A donor in a prolate valley and a magnetic field

The masses along x, y and z are 1, 1 and 10. In effective atomic units H = ½(p_x + A_x)² + ½(p_y + A_y)² + 0.05p_z² − 1/r, with A = 0.1(−y, x, 0) for a field B = 0.2. Enclose E, the lowest level with L_z = m = 0 and odd parity under z → −z, in the 3D continuum.

Bounds are rounded outwards (lower ones down, upper ones up). Gaps and percentages come from the printed numbers.

Without the attraction the spectrum starts at E₀ = 0.1, the lowest Landau level.

Lowering every inverse mass to 0.1 and dropping the harmonic term leaves a Coulomb level with n = 2, so E ≥ −1/(2·0.1·2²) ≥ −1.2500. The kinetic energy contains 0.05(p_x² + p_y² + p_z²) and 0.45(p_x² + p_y²). Each can take part of the charge, as a Coulomb problem in 3 and 2 dimensions with n ≥ 2 and 1/2. Shares in the ratio 0.4 : 0.225 give E ≥ −1/1.25 ≥ −0.8000. From above, the trial function r e^(−λr) with nℓ = 2p has ⟨H⟩ = 0.23λ² − 0.5λ + 0.015/λ², and λ = 1.1 gives E ≤ −0.2593.

To prove E ≥ ε, show that H − ε has no negative eigenvalue. For a share t of the kinetic energy, write H − ε = [t(p² + λ²)/2 − 1/r] + W. The bracket is diagonal in the Sturmians, which are Coulomb functions with the common exponent λ and ⟨1/r⟩ = 1. Its entries are tλn − 1, with n = radial nodes + ℓ + 1, so only the first few are negative. W is a sum of squares ‖Xψ‖². Projecting each Xψ on a few Sturmians can only lower it, and leaves a finite matrix (Bazley–Fox).

Take t = 0.1, λ = 3.6 and ε = −0.5581, so that W = 0.45|p_x − ip_y − 0.1i(x − iy)|² + 0.0005(x² + y²) + 0.0001 in this sector, where |X|² means X†X. Drop the last term, which is positive. Let c₁ to c₈ be ψ's coefficients on (nℓ) = 2p, 3p, 4p, 4f, 5p, 5f, 6p, 6f. The bracket is nonnegative on all others, and on these it gives
  −0.28c₁² + 0.08c₂² + 0.44c₃² + 0.44c₄² + 0.8c₅² + 0.8c₆² + 1.16c₇² + 1.16c₈².
Projected on n ≤ 4, the term in |p_x − ip_y − 0.1i(x − iy)|² adds
  1.185(c₁ + 0.4110c₂ − 0.3223c₃ + 0.9867c₄ − 0.1842c₅ + 0.3550c₆ + 0.003566c₇ − 0.005719c₈)²
  + 1.116(c₂ + 0.06371c₃ − 0.03850c₄ − 0.5048c₅ + 0.9738c₆ + 0.009499c₇ − 0.01523c₈)².
The term in x² + y² adds
  6.430e-5(c₁ − 1.500c₂ + 0.9487c₃ − 1.265c₄ − 0.2236c₅ + 0.4472c₆)²
  + 1.125e-4(c₂ − 1.897c₃ + (8√10/35)c₄ + 1.342c₅ − 1.406c₆ − 0.3381c₇ + 0.5421c₈)².
The sum has the diagonal 0.905, 1.40, 0.568, 1.60, 1.12, 2.01, 1.16, 1.16. Eliminating c₈ down to c₁ gives the pivots 1.16, 1.16, 2.01, 0.929, 1.52, 0.477, 0.512, 0.0032. With no negative pivots, E ≥ −0.5581.

Now every square is projected on n ≤ N + 1 and ℓ ≤ max ℓ + 1. The upper bound is Rayleigh–Ritz's on n ≤ N, with its own λ, and both are checked in interval arithmetic.
N | max ℓ | functions | λ | t | lower | upper | gap/binding | seconds, given λ
2 | 1 | 1 | 4 | 0.085 | −0.60 | −0.25 | 0.72 | 0.06
3 | 2 | 2 | 3.5 | 0.099 | −0.56 | −0.25 | 0.64 | 0.06
4 | 3 | 4 | 3.5 | 0.084 | −0.426 | −0.344 | 0.17 | 0.06
6 | 5 | 9 | 3 | 0.099 | −0.3912 | −0.371 | 0.042 | 0.07
8 | 7 | 16 | 3 | 0.099 | −0.3851 | −0.3797 | 0.011 | 0.06
11 | 10 | 30 | 4 | 0.059 | −0.38341 | −0.38211 | 0.0027 | 0.07
15 | 14 | 56 | 4 | 0.059 | −0.382909 | −0.382801 | 2.2e-4 | 0.07
21 | 18 | 108 | 5 | 0.038 | −0.3828694 | −0.3828642 | 1.1e-5 | 0.08
29 | 22 | 198 | 6 | 0.026 | −0.38286714 | −0.38286684 | 6.2e-7 | 0.1
The binding energy obeys 0.48286684 ≤ E₀ − E ≤ 0.48286714, and relative gaps use its lower end. The earlier lower bounds fall short of the best upper one by 180% (heaviest mass), 86% (split charge) and 36% (the worked projection).

At N = 21 and ε = −0.3828694, W = 0.481|p_x − ip_y − 0.1i(x − iy)|² + 0.00019(x² + y²) + 0.031p_z² + 0.0040694. Without the term in |p_x − ip_y − 0.1i(x − iy)|², the bound is −1.7; without x² + y², the bound is −0.38333; without p_z², the bound is −0.56.

Keeping only the lowest angular momenta, at N = 21 and the same λ, with t searched afresh:
max ℓ | its weight in ψ at N = 29 (uncertified) | lower | upper
1 | 0.7551 | −0.63 | −0.25
3 | 0.1967 | −0.428 | −0.345
5 | 0.0391 | −0.3908 | −0.3730
7 | 0.0074 | −0.3844 | −0.3805
9 | 0.0014 | −0.38317 | −0.38233

The best Ritz function's moments (uncertified), with the first trial's in brackets, are ⟨1/r⟩ ≈ 0.813 (0.550), ⟨x² + y²⟩ ≈ 2.37 (2.48), ⟨z²⟩ ≈ 0.773 (3.72), ⟨p_x² + p_y²⟩ ≈ 0.507 (0.484) and ⟨p_z²⟩ ≈ 3.30 (0.726).

Varying B:
B | E₀ | binding at least | at most
0.06 | 0.03 | 0.42417 | 0.42419
0.14 | 0.07 | 0.45906 | 0.45908
0.2 | 0.1 | 0.48286 | 0.48287
0.28 | 0.14 | 0.51189 | 0.51191

The sector's lowest level of H + gp_z² is concave in g, and its slope is the mean ⟨p_z²⟩. So the chords between lower bounds at ±g and E ≤ −0.38286684 enclose that mean.
g | lower at g | lower at −g | mean ≥ | ≤
0.01 | −0.35327278 | −0.42036144 | 2.95 | 3.75
0.002 | −0.37641996 | −0.38962373 | 3.22 | 3.38
0.0002 | −0.38220892 | −0.38352844 | 3.289 | 3.308